Intermediate Hamiltonians for a rounded exponential well

In the continuum in three dimensions, H = −∇² + V(r) (ħ = 1, mass ½), with V(r) = −(1 + r)e^(−r). Bound the lowest level E with ℓ = 0, by splitting off a solvable Coulomb Hamiltonian H₀ and projecting the rest on N functions. Errors, in brackets, are relative to the binding energy.

Bounds are rounded outwards (lower ones down, upper ones up), and the Sturmians' κ and Z in the safe direction. Errors come from the printed numbers.

Write H = H₀ + W with W > 0. By Cauchy–Schwarz, W ≥ Σ|i⟩(B⁻¹)ᵢⱼ⟨j| for any N functions, where Bᵢⱼ = ⟨i|1/W|j⟩. Bazley takes H₀'s lowest eigenstates, so the levels are bounded below by those of an N×N matrix, but capped at the first level of H₀ that is left out. Ritz's upper bound uses ⟨i|W|j⟩ in place of B⁻¹. Integrals and eigenvalues are enclosed in interval arithmetic, and errors are measured from the middle of a validated node count's interval. The tables give that matrix's lowest eigenvalue, the cap, and the resulting bounds.

For ℓ = 0, −0.078569 < E < −0.078568. The base potential −0.89/r leaves W = 0.89/r + (−1 − r)e^(−r). H₀'s levels begin −0.198025, −0.04950625 and about −0.0220028, and its first two reduced radial functions are r e^(−89r/200) and (1 − 89r/400)r e^(−89r/400). In the first, ⟨1/W⟩ ≈ 12.916952, whose inverse 0.0774176 replaces ⟨W⟩ ≈ 0.125883. For N = 2, with normalized functions, B ≈ [[12.91695, 1.072560], [1.072560, 15.97361]] and B⁻¹ ≈ [[0.0778517, −0.00522741], [−0.00522741, 0.0629543]].
N | matrix's lowest | cap | lower | Ritz
1 | −0.12061 | −0.0495063 | −0.1207 (54%) | −0.0721 (8.2%)
2 | −0.12038 | −0.0220028 | −0.1204 (53%) | −0.0724 (7.9%)
3 | −0.12028 | −0.0123766 | −0.1203 (53%) | −0.0724 (7.9%)
4 | −0.12024 | −0.007921 | −0.1203 (53%) | −0.0725 (7.7%)
6 | −0.120204 | −0.00404133 | −0.1203 (53%) | −0.0725 (7.7%)

The deeper base −4.4/r, tuned for N = 6, has the levels −4.84, −1.21 and −121/225. In its lowest state, ⟨1/W⟩ ≈ 0.18116945, whose inverse 5.51969 replaces ⟨W⟩ = 39142774/4428675 ≈ 8.83848. For N = 2, with normalized functions, B ≈ [[0.1811694, −0.07181218], [−0.07181218, 0.7114716]] and B⁻¹ ≈ [[5.74974, 0.580348], [0.580348, 1.46411]].
N | matrix's lowest | cap | lower | Ritz
1 | 0.6797 | −1.21 | −1.21 (1440%) | 4.00 (5190%)
2 | −0.08461 | −121/225 | −0.538 (585%) | −0.0320 (59%)
3 | −0.09747 | −0.3025 | −0.303 (286%) | −0.0670 (15%)
4 | −0.09755 | −0.1936 | −0.194 (147%) | −0.0677 (14%)
6 | −0.09755 | −121/1225 | −0.0988 (26%) | −0.0678 (14%)
The cap sets the lower bound on E at N = 1, 2, 3, 4 and 6.

Bound Coulomb states are not complete, but the Sturmians Sₙ, which are r e^(−κr) times Laguerre polynomials orthonormal in the weight 1/r, are. With a base −Z/r, they make H₀ + κ² diagonal, with entries 2κ(n + 1) − Z for n = 0, 1, …. Projecting W on Sₙ/r then proves E ≥ −κ² if that diagonal plus B⁻¹ is positive, and no omitted entry is negative. Any Z ≥ 0.84 keeps W positive, and Z is taken about as large as the omitted entries allow. The Ritz column uses its own κ, at which −κ² is its result. For N = 1, κ = 0.307 and Z = 1.21 give the entries −0.596 and 0.018, and B⁻¹ ≈ 0.597108 lifts the first to 0.0011. For N = 2, κ = 0.291 and Z = 1.74 give the entries −1.158, −0.576 and 0.006. Then B ≈ [[0.8445195, 0.1395296], [0.1395296, 0.7040616]], and the sum [[0.0661883, −0.242607], [−0.242607, 0.892410]] has determinant 0.00021.
N | κ | Z | lower | Sturmian Ritz | time
1 | 0.307 | 1.21 | −0.0943 (20%) | none found | 40 ms
2 | 0.291 | 1.74 | −0.0847 (7.8%) | −0.0718 (8.6%) | 0.2 s
3 | 0.2862 | 2.2 | −0.0820 (4.4%) | −0.0747 (4.9%) | 0.2 s
4 | 0.2829 | 2.8 | −0.0801 (1.9%) | −0.0748 (4.8%) | 0.4 s
6 | 0.28077 | 3.9 | −0.07884 (0.35%) | −0.0767 (2.4%) | 0.5 s
From below, one Sturmian beats the best result with six bound states.